Local energies for the quantum Blume–Capel model on a triangle

The bonds ⟨ij⟩ are 1–2, 1–3, 2–3. For spins 1, H = Σ J SᵢᶻSⱼᶻ + Σ D (Sᵢᶻ)² − Σ h Sᵢˣ. Enclose the lowest eigenvalue E₀ for
  (a) J = 2; D = 3; h = 2
  (b) J = 2; D = −1; h = 4
  (c) J = −3; D = 1; h = 2

Bounds are rounded outwards (lower ones down, upper ones up). Percentages come from the rounded numbers as printed.

(a) To avoid roots, write each coefficient as ψ times √2 for every site with Sᶻ = 0. No off-diagonal element is positive, so by Perron–Frobenius some ground state is nonnegative and has every symmetry. Up to the site permutations (1 2 3) and (1 2), and flipping all spins, the amplitudes (with their weights) are ψ₁ on ↑↑↑ (2), ψ₂ on ↑↑0 (12), ψ₃ on ↑↑↓ (6), ψ₄ on ↑00 (24), ψ₅ on ↑0↓ (12), ψ₆ on 000 (8). The weight w counts the configurations that share an amplitude, times 2 for each site with Sᶻ = 0. H is symmetric for the squared norm Σ wψ², and ⟨H⟩ = Σ wψ(Hψ)/Σ wψ². On the amplitudes, H acts as
  (Hψ)₁ = 15ψ₁ − 6ψ₂
  (Hψ)₂ = −ψ₁ + 8ψ₂ − ψ₃ − 4ψ₄
  (Hψ)₃ = −2ψ₂ + 7ψ₃ − 4ψ₅
  (Hψ)₄ = −2ψ₂ + 3ψ₄ − 2ψ₅ − 2ψ₆
  (Hψ)₅ = −2ψ₃ − 4ψ₄ + 4ψ₅
  (Hψ)₆ = −6ψ₄
The row sums are 9, 2, 1, −3, −2, −6, so E₀ ≥ −6 (Gershgorin).

For any positive ψ, the lowest level is a weighted average of the entry-by-entry ratios Hψ/ψ, as the overlap of ψ with that nonnegative ground state shows. So the least ratio is a lower bound (Barta), while ⟨H⟩ is an upper bound. ψ = (1, 2, 2, 3, 3, 5) gives Hψ = (3, 1, −2, −11, −4, −18), with ratios of about 3, 0.5, −1, −3.67, −1.33, −3.6. The least gives E₀ ≥ −11/3 ≥ −3.6667, and ⟨H⟩ = (6 + 24 − 24 − 792 − 144 − 720)/(2 + 48 + 24 + 216 + 108 + 200) = −825/299 ≤ −2.7591.

ψ = (2, 5, 4, 10, 7, 19) gives Hψ = (0, −6, −10, −32, −20, −60), with ratios of about 0, −1.2, −2.5, −3.2, −2.86, −3.16. The least gives E₀ ≥ −16/5 = −3.2, and ⟨H⟩ = (−360 − 240 − 7680 − 1680 − 9120)/(8 + 300 + 96 + 2400 + 588 + 2888) = −477/157 ≤ −3.0382.

ψ = (6, 16, 14, 39, 26, 76) gives Hψ = (−6, −48, −38, −119, −80, −234), with ratios of about −1, −3, −2.71, −3.05, −3.08, −3.08. The least gives E₀ ≥ −117/38 ≥ −3.0790, and ⟨H⟩ = (−72 − 9216 − 3192 − 111384 − 24960 − 142272)/(72 + 3072 + 1176 + 36504 + 8112 + 46208) ≤ −3.0595.

Hence −3.0790 ≤ E₀ ≤ −3.0595, a gap of 0.64% of the trial energy's depth below the best unsymmetrized configuration (at 0). Numerically (uncertified) E₀ ≈ −3.0600, so the lower bound has 97% of the slack.

(b) Now
  (Hψ)₁ = 3ψ₁ − 12ψ₂
  (Hψ)₂ = −2ψ₁ − 2ψ₃ − 8ψ₄
  (Hψ)₃ = −4ψ₂ − 5ψ₃ − 8ψ₅
  (Hψ)₄ = −4ψ₂ − ψ₄ − 4ψ₅ − 4ψ₆
  (Hψ)₅ = −4ψ₃ − 8ψ₄ − 4ψ₅
  (Hψ)₆ = −12ψ₄
The row sums are −9, −12, −17, −13, −16, −12, so E₀ ≥ −17.

ψ = (2, 2, 4, 2, 3, 2) gives Hψ = (−18, −28, −52, −30, −44, −24), with ratios of about −9, −14, −13, −15, −14.67, −12. The least gives E₀ ≥ −15, and ⟨H⟩ = (−72 − 672 − 1248 − 1440 − 1584 − 384)/(8 + 48 + 96 + 96 + 108 + 32) = −1350/97 ≤ −13.9175.

ψ = (7, 9, 17, 10, 15, 9) gives Hψ = (−87, −128, −241, −142, −208, −120), with ratios of about −12.43, −14.22, −14.18, −14.2, −13.87, −13.33. The least gives E₀ ≥ −128/9 ≥ −14.2223, and ⟨H⟩ = (−1218 − 13824 − 24582 − 34080 − 37440 − 8640)/(98 + 972 + 1734 + 2400 + 2700 + 648) ≤ −14.0065.

ψ = (28, 39, 74, 43, 64, 37) gives Hψ = (−384, −548, −1038, −603, −896, −516), with ratios of about −13.71, −14.05, −14.03, −14.02, −14, −13.95. The least gives E₀ ≥ −548/39 ≥ −14.0513, and ⟨H⟩ = (−21504 − 256464 − 460872 − 622296 − 688128 − 152736)/(1568 + 18252 + 32856 + 44376 + 49152 + 10952) ≤ −14.0115.

Hence −14.0513 ≤ E₀ ≤ −14.0115, a gap of 0.44% of the trial energy's depth below the best unsymmetrized configuration (at −5). Numerically E₀ ≈ −14.0116, so the lower bound has over 99% of the slack.

(c) Now
  (Hψ)₁ = −6ψ₁ − 6ψ₂
  (Hψ)₂ = −ψ₁ − ψ₂ − ψ₃ − 4ψ₄
  (Hψ)₃ = −2ψ₂ + 6ψ₃ − 4ψ₅
  (Hψ)₄ = −2ψ₂ + ψ₄ − 2ψ₅ − 2ψ₆
  (Hψ)₅ = −2ψ₃ − 4ψ₄ + 5ψ₅
  (Hψ)₆ = −6ψ₄
The row sums are −12, −7, 0, −5, −1, −6, so E₀ ≥ −12.

ψ = (6, 2, 1, 1, 1, 1) gives Hψ = (−48, −13, −2, −7, −1, −6), with ratios −8, −6.5, −2, −7, −1, −6. The least gives E₀ ≥ −8, and ⟨H⟩ = (−576 − 312 − 12 − 168 − 12 − 48)/(72 + 48 + 6 + 24 + 12 + 8) = −564/85 ≤ −6.6352.

ψ = (8, 2, 1, 1, 1, 1) gives Hψ = (−60, −15, −2, −7, −1, −6), with ratios −7.5, −7.5, −2, −7, −1, −6. The least gives E₀ ≥ −15/2 = −7.5, and ⟨H⟩ = (−960 − 360 − 12 − 168 − 12 − 48)/(128 + 48 + 6 + 24 + 12 + 8) = −780/113 ≤ −6.9026.

ψ = (87, 19, 4, 7, 3, 6) gives Hψ = (−636, −138, −26, −49, −21, −42), with ratios of about −7.31, −7.26, −6.5, −7, −7, −7. The least gives E₀ ≥ −212/29 ≥ −7.3104, and ⟨H⟩ = (−110664 − 31464 − 624 − 8232 − 756 − 2016)/(15138 + 4332 + 96 + 1176 + 108 + 288) ≤ −7.2739.

Hence −7.3104 ≤ E₀ ≤ −7.2739, a gap of 2.9% of the trial energy's depth below the best unsymmetrized configuration (at −6). Numerically E₀ ≈ −7.2763, so the lower bound has 93% of the slack.